Density-matrix conditions for a 12-site piece of the triangular lattice in the attractive Hubbard model

The sites, with one orbital each, lie on a triangular grid:

   1
 2   3   4   5
       6   7   8   9
    10  11      12

The 19 nearest-neighbour bonds are 1–2–3–4–5, 6–7–8–9, 10–11, 1–3, 3–6, 4–6, 4–7, 5–7, 5–8, 6–10, 6–11, 7–11, 8–12 and 9–12. The Hamiltonian is H = −t Σ hᵢⱼ + U Σ nᵢ↑nᵢ↓, where hᵢⱼ = Σσ (c†ᵢσ cⱼσ + h.c.) hops along a bond. Here t = 1 and U = −6, so energies are in units of t.

We bound E₀, the lowest energy of this finite lattice model with 12 electrons and any spin, by minimizing ⟨H⟩ under conditions that every two-electron density matrix obeys. The dual solutions are verified in interval arithmetic.

Bounds are rounded outwards (lower ones down, upper ones up, after a tiny safety margin that can shift even round values). Gaps, gains and their percentages come from the printed numbers.

The one-electron levels are −3.705, −2.322, −1.861, −1.183, −0.161, 0.567, 1 (twice), 1.169, 1.497, 1.825 and 2.175, so 12 free electrons close a shell below a gap of 0.433. The best determinant found gives E₀ ≤ −40.752 and a Lanczos vector of spin 0 over 853,776 determinants gives E₀ ≤ −42.797, a correlation energy of 2.045.

Averaged over spin rotations and the four permutations of the sites that preserve H, the one- and two-electron density matrices have 2967 distinct entries, which fix ⟨H⟩ and are tied by ⟨Σnᵢ⟩ = 12 and ⟨c†c(Σnᵢ − 12)⟩ = 0. Condition D asks for ⟨A†A⟩ ≥ 0 for every combination A of products cc, which gives blocks of 78 singlet and 66 triplet pairs. Alone, it lets all 66 electron pairs take the ground state of two electrons with the one-body terms divided by 11. That energy is at least −6.0230 for a singlet and −0.5480 for a triplet, so E₀ ≥ 66×(−6.0230) = −397.5180. This puts 3.82 electrons in one orbital.

Q does the same for c†c†, and G for c†c less a constant, with 144 charge and 144 spin operators. T1 and T2 ask for ⟨A†A + AA†⟩ ≥ 0 with A made of ccc or of c†cc, in which three-electron terms cancel. Here their terms lie on at most two sites or on one of the 33 connected triples. Symmetry splits the blocks further.

conditions | largest block | seconds | E₀ ≥ | gap/correlation energy
DQ | 57 | 6.5 | −396.001 | 17272%
DG | 102 | 17 | −44.134 | 65%
DQG | 102 | 19 | −43.686 | 43%
DQG + T1 | 148 | 19 | −43.588 | 39%
DQG + T2 terms within a bond | 106 | 17 | −43.663 | 42%
DQG + T2 terms on any two sites | 286 | 27 | −43.339 | 27%
DQG + T1 + T2 | 454 | 74 | −43.142 | 17%

The optima found violate the missing conditions by these lowest eigenvalues, for A with a unit vector of coefficients over distinct products of spin orbitals.

optimum | Q (singlet, triplet) | G (charge, spin) | T1 (spin ½, 3/2) | T2 (spin ½, 3/2)
D | −2.6, −2.6 | −18, −19 | −3.5, −3.5 | −19, −19
DQ | imposed | −0.094, −5.0 | −0.50, −0.50 | −5.0, −5.0
DG | −0.16, −0.046 | imposed | −0.074, −0.016 | −0.17, −0.092
DQG | imposed | imposed | −0.062, −0.037 | −0.088, −0.062
DQG + T1 | imposed | imposed | imposed | −0.068, −0.049

A most violated T2 operator at the DQG optimum has 0.4%, 74.1% and 25.5% of its weight on one, two and three sites. Of the 0.544 that T1 and T2 gain together, T1 alone brings 18% and T2 within bonds 4%. Taking one block out of DQG lowers its unrounded bound by 352.314 for G's spin block, 0.227 for Q's singlets, 0.087 for G's charge block, 0.047 for D's singlets and 0.001 for D's triplets, and by under 0.001 for Q's triplets. Some of the uncertified optimal moments compare with the symmetry-averaged trial state's as follows.

moment | DQ | DQG | all five | trial state
⟨n₁⟩ | 1.000 | 1.014 | 1.030 | 0.960
⟨n₃⟩ | 1.000 | 0.952 | 0.927 | 0.922
⟨n₄⟩ | 1.000 | 0.977 | 0.975 | 0.989
⟨n₅⟩ | 1.000 | 1.095 | 1.093 | 1.238
⟨n₆⟩ | 1.000 | 0.779 | 0.771 | 0.730
⟨n₁↑n₁↓⟩ | 5.500 | 0.454 | 0.461 | 0.422
⟨n₃↑n₃↓⟩ | 5.500 | 0.396 | 0.372 | 0.369
⟨n₄↑n₄↓⟩ | 5.500 | 0.411 | 0.402 | 0.408
⟨n₅↑n₅↓⟩ | 5.500 | 0.482 | 0.476 | 0.550
⟨n₆↑n₆↓⟩ | 5.500 | 0.304 | 0.290 | 0.268
⟨h₁₂⟩ | 0.000 | 0.841 | 0.827 | 0.937
⟨h₁₃⟩ | 0.000 | 0.614 | 0.617 | 0.587
⟨h₃₄⟩ | 0.000 | 0.759 | 0.756 | 0.768
⟨h₃₆⟩ | 0.000 | 0.672 | 0.665 | 0.632
⟨h₄₅⟩ | 0.000 | 0.603 | 0.598 | 0.520
⟨S₁·S₂⟩ | 0.000 | −0.041 | −0.041 | −0.052
⟨S₁·S₃⟩ | 0.000 | −0.024 | −0.028 | −0.029
⟨S₃·S₄⟩ | 0.000 | −0.031 | −0.036 | −0.039
⟨S₃·S₆⟩ | 0.000 | −0.025 | −0.029 | −0.030
natural occupation 5 | 1.000 | 1.397 | 1.333 | 1.360
natural occupation 6 | 1.000 | 1.151 | 1.103 | 1.297
natural occupation 7 | 1.000 | 0.608 | 0.617 | 0.491
natural occupation 8 | 1.000 | 0.593 | 0.615 | 0.483

As the electron number N varies, the first three rungs give these lower bounds.

N | best determinant | trial spin | E₀ ≤ | DQ | DG | DQG | last gap/correlation energy
8 | −29.065 | 0 | −31.301 | −169.347 | −31.943 | −31.890 | 26%
9 | −30.799 | 1/2 | −33.184 | −217.271 | −35.283 | −35.144 | 82%
10 | −34.915 | 0 | −37.276 | −271.191 | −38.388 | −38.157 | 37%
11 | −36.623 | 1/2 | −38.648 | −330.928 | −41.327 | −40.981 | 115%
12 | −40.752 | 0 | −42.797 | −396.001 | −44.134 | −43.686 | 43%
13 | −42.376 | 1/2 | −44.031 | −337.092 | −46.836 | −46.332 | 139%
14 | −46.513 | 0 | −48.143 | −283.143 | −49.454 | −48.936 | 49%